Casimir bounds for a Heisenberg magnet in a field on an open chain of six sites

Site i has spin sᵢ and spin vector Sᵢ (ħ = 1). Enclose the lowest eigenvalue E₀ of
  (a) H = 3S₁·S₂ + 3S₂·S₃ + 2S₃·S₄ + 3S₄·S₅ + 3S₅·S₆ − 5Σᵢ Sᵢᶻ, with spin 1/2 on sites 1 and 6; 1 on sites 2, 3, 4 and 5
  (b) H = 2S₁·S₂ + 2S₂·S₃ + S₃·S₄ + 2S₄·S₅ + 2S₅·S₆ − 2Σᵢ Sᵢᶻ, with spin 1/2 on sites 1, 2, 5 and 6; 1 on sites 3 and 4

Bounds are rounded outwards (lower ones down, upper ones up). Percentages come from the rounded numbers as printed.

(a) Giving each term its own lowest eigenvalue, E₀ ≥ −47. Larger blocks can do better, and the addition of angular momenta solves some of them.

If the spins of two groups of sites add up to p ≥ q, the scalar product of their spin vectors is at least −q(p + 1). Two groups of sites whose spins add up to p and q have, at total spin S, a scalar product of at least [S(S+1) − p(p+1) − q(q+1)]/2. When a block's field μ equals one of its allowed values of S, S(S+1)/2 − μS is least there. Allowing single bonds to take shares of the field, write H as the sum of the left sides in
  3(−S₁ᶻ) ≥ −3/2
  3(−S₆ᶻ) ≥ −3/2
  (5/3)S₁·S₂ ≥ −(5/3)·(1/2)·2 = −5/3
  (4/3)[S₁·S₂ − (3/2)(S₁ + S₂)ᶻ] ≥ (4/3)[(15/4 − 3/4 − 2)/2 − 9/4] = −7/3
  3[S₂·S₃ − (S₂ + S₃)ᶻ] ≥ 3[(2 − 2·2)/2 − 1] = −6
  2[S₃·S₄ − (S₃ + S₄)ᶻ] ≥ 2[(2 − 2·2)/2 − 1] = −4
  3[S₄·S₅ − (S₄ + S₅)ᶻ] ≥ −6
  (5/3)S₅·S₆ ≥ −5/3
  (4/3)[S₅·S₆ − (3/2)(S₅ + S₆)ᶻ] ≥ (4/3)[(15/4 − 2 − 3/4)/2 − 9/4] = −7/3
The shared terms add up: −3 − (4/3)·(3/2) = −5 for S₁ᶻ, S₆ᶻ, S₅ᶻ; 5/3 + 4/3 = 3 for S₁·S₂, S₅·S₆; −(4/3)·(3/2) − 3 = −5 for S₂ᶻ; −3 − 2 = −5 for S₃ᶻ; −2 − 3 = −5 for S₄ᶻ. So E₀ ≥ −27.

Allowing stars (a site with some of its neighbours), write H as the sum of the left sides in
  (1/2)(−S₁ᶻ) ≥ −1/4
  (1/2)(−S₆ᶻ) ≥ −1/4
  (6/7)[S₁·S₂ − (3/2)(S₁ + S₂)ᶻ] ≥ (6/7)[(15/4 − 3/4 − 2)/2 − 9/4] = −3/2
  (1/2)[S₂·S₃ − (S₂ + S₃)ᶻ] ≥ (1/2)[(2 − 2·2)/2 − 1] = −1
  (9/7)[S₃·S₄ − (S₃ + S₄)ᶻ] ≥ (9/7)[(2 − 2·2)/2 − 1] = −18/7
  (1/2)[S₄·S₅ − (S₄ + S₅)ᶻ] ≥ −1
  (6/7)[S₅·S₆ − (3/2)(S₅ + S₆)ᶻ] ≥ (6/7)[(15/4 − 2 − 3/4)/2 − 9/4] = −3/2
  (15/7)[S₂·(S₁ + S₃) − (3/2)(S₁ + S₂ + S₃)ᶻ] ≥ (15/7)[(15/4 − 2 − 15/4)/2 − 9/4] = −195/28
  (5/14)S₃·(S₂ + S₄) ≥ −(5/14)·1·3 = −15/14
  (5/14)S₄·(S₃ + S₅) ≥ −15/14
  (15/7)[S₅·(S₄ + S₆) − (3/2)(S₄ + S₅ + S₆)ᶻ] ≥ −195/28
Here −1/2 − (6/7)·(3/2) − (15/7)·(3/2) = −5 for S₁ᶻ, S₆ᶻ, S₅ᶻ; 6/7 + 15/7 = 3 for S₁·S₂, S₅·S₆; −(6/7)·(3/2) − 1/2 − (15/7)·(3/2) = −5 for S₂ᶻ; 1/2 + 15/7 + 5/14 = 3 for S₂·S₃; −1/2 − 9/7 − (15/7)·(3/2) = −5 for S₃ᶻ; 9/7 + 5/14 + 5/14 = 2 for S₃·S₄; −9/7 − 1/2 − (15/7)·(3/2) = −5 for S₄ᶻ; 1/2 + 5/14 + 15/7 = 3 for S₄·S₅. So E₀ ≥ −169/7 ≥ −24.1429.

For an upper bound, take the state with
  S₂ + S₄ + S₆ (spin 5/2) and S₁ + S₃ + S₅ (spin 5/2) coupled to spin 2 up, with scalar product −23/4 and ⟨S₁ᶻ⟩ = ⟨S₆ᶻ⟩ = 1/5, ⟨S₂ᶻ⟩ = ⟨S₃ᶻ⟩ = ⟨S₄ᶻ⟩ = ⟨S₅ᶻ⟩ = 2/5
In a group of sites at its largest spin p, Sᵢ acts as sᵢ/p times the group's spin, and an inner bond gives sᵢsⱼ. The moments follow from a rule: if spins p and q are coupled to total spin S with Sᶻ = S, the first has the mean z component [S(S+1) + p(p+1) − q(q+1)]/(2S + 2). This gives ⟨H⟩ = 3·(−23/50) + 3·(−23/25) + 2·(−23/25) + 3·(−23/25) + 3·(−23/50) − 5·2 = −20.12.

Hence −24.1429 ≤ E₀ ≤ −20.12, a gap of 20% of the trial energy's depth below the spectrum's mean (at 0). Numerically (uncertified) E₀ ≈ −21.4146, so the lower bound has 68% of the slack.

(b) Term by term, E₀ ≥ −17.

Allowing single bonds to take shares of the field, write H as the sum of the left sides in
  2[S₁·S₂ − (S₁ + S₂)ᶻ] ≥ 2[(2 − 2·(3/4))/2 − 1] = −3/2
  2S₂·S₃ ≥ −2·(1/2)·2 = −2
  S₃·S₄ − 2(S₃ + S₄)ᶻ ≥ (6 − 2·2)/2 − 4 = −3
  2S₄·S₅ ≥ −2
  2[S₅·S₆ − (S₅ + S₆)ᶻ] ≥ −3/2
Here −1·2 = −2 for S₃ᶻ, S₄ᶻ. So E₀ ≥ −10.

Allowing stars, write H as the sum of the left sides in
  (9/10)(−S₁ᶻ) ≥ −9/20
  (3/5)(−S₆ᶻ) ≥ −3/10
  (3/5)[S₁·S₂ − (S₁ + S₂)ᶻ] ≥ (3/5)[(2 − 2·(3/4))/2 − 1] = −9/20
  (1/2)S₄·S₅ ≥ −(1/2)·(1/2)·2 = −1/2
  (9/10)[S₅·S₆ − (S₅ + S₆)ᶻ] ≥ (9/10)[(2 − 2·(3/4))/2 − 1] = −27/40
  (23/20)S₂·(S₁ + S₃) ≥ −(23/20)·(1/2)·(5/2) = −23/16
  (1/4)[S₂·(S₁ + S₃) − 2(S₁ + S₂ + S₃)ᶻ] ≥ (1/4)[(6 − 3/4 − 15/4)/2 − 4] = −13/16
  (3/5)[S₃·(S₂ + S₄) − (3/2)(S₂ + S₃ + S₄)ᶻ] ≥ (3/5)[(15/4 − 2 − 15/4)/2 − 9/4] = −39/20
  (2/5)[S₄·(S₃ + S₅) − (3/2)(S₃ + S₄ + S₅)ᶻ] ≥ (2/5)[(15/4 − 2 − 15/4)/2 − 9/4] = −13/10
  (17/20)S₅·(S₄ + S₆) ≥ −(17/20)·(1/2)·(5/2) = −17/16
  (1/4)[S₅·(S₄ + S₆) − 2(S₄ + S₅ + S₆)ᶻ] ≥ −13/16
Here −9/10 − 3/5 − (1/4)·2 = −2 for S₁ᶻ; −3/5 − 9/10 − (1/4)·2 = −2 for S₆ᶻ; 3/5 + 23/20 + 1/4 = 2 for S₁·S₂; −3/5 − (1/4)·2 − (3/5)·(3/2) = −2 for S₂ᶻ; 1/2 + 2/5 + 17/20 + 1/4 = 2 for S₄·S₅; 9/10 + 17/20 + 1/4 = 2 for S₅·S₆; −9/10 − (2/5)·(3/2) − (1/4)·2 = −2 for S₅ᶻ; 23/20 + 1/4 + 3/5 = 2 for S₂·S₃; −(1/4)·2 − (3/5)·(3/2) − (2/5)·(3/2) = −2 for S₃ᶻ; 3/5 + 2/5 = 1 for S₃·S₄; −(3/5)·(3/2) − (2/5)·(3/2) − (1/4)·2 = −2 for S₄ᶻ. So E₀ ≥ −39/4 = −9.75.

For an upper bound, take the state with
  S₁ + S₃ (spin 3/2) and S₂ coupled to spin 1 up, with scalar product −5/4 and ⟨S₁ᶻ⟩ = 5/12, ⟨S₂ᶻ⟩ = −1/4, ⟨S₃ᶻ⟩ = 5/6
  S₄ + S₆ (spin 3/2) and S₅ coupled to spin 1 up, with scalar product −5/4 and ⟨S₄ᶻ⟩ = 5/6, ⟨S₅ᶻ⟩ = −1/4, ⟨S₆ᶻ⟩ = 5/12
A bond between separate factors of the state gives ⟨Sᵢᶻ⟩⟨Sⱼᶻ⟩. This gives ⟨H⟩ = 2·(−5/12) + 2·(−5/6) + (5/6)·(5/6) + 2·(−5/6) + 2·(−5/12) − 2·2 = −299/36 ≤ −8.3055.

Hence −9.75 ≤ E₀ ≤ −8.3055, a gap of 17% of the trial energy's depth below the spectrum's mean (at 0). Numerically E₀ ≈ −8.5163, so the lower bound has 85% of the slack.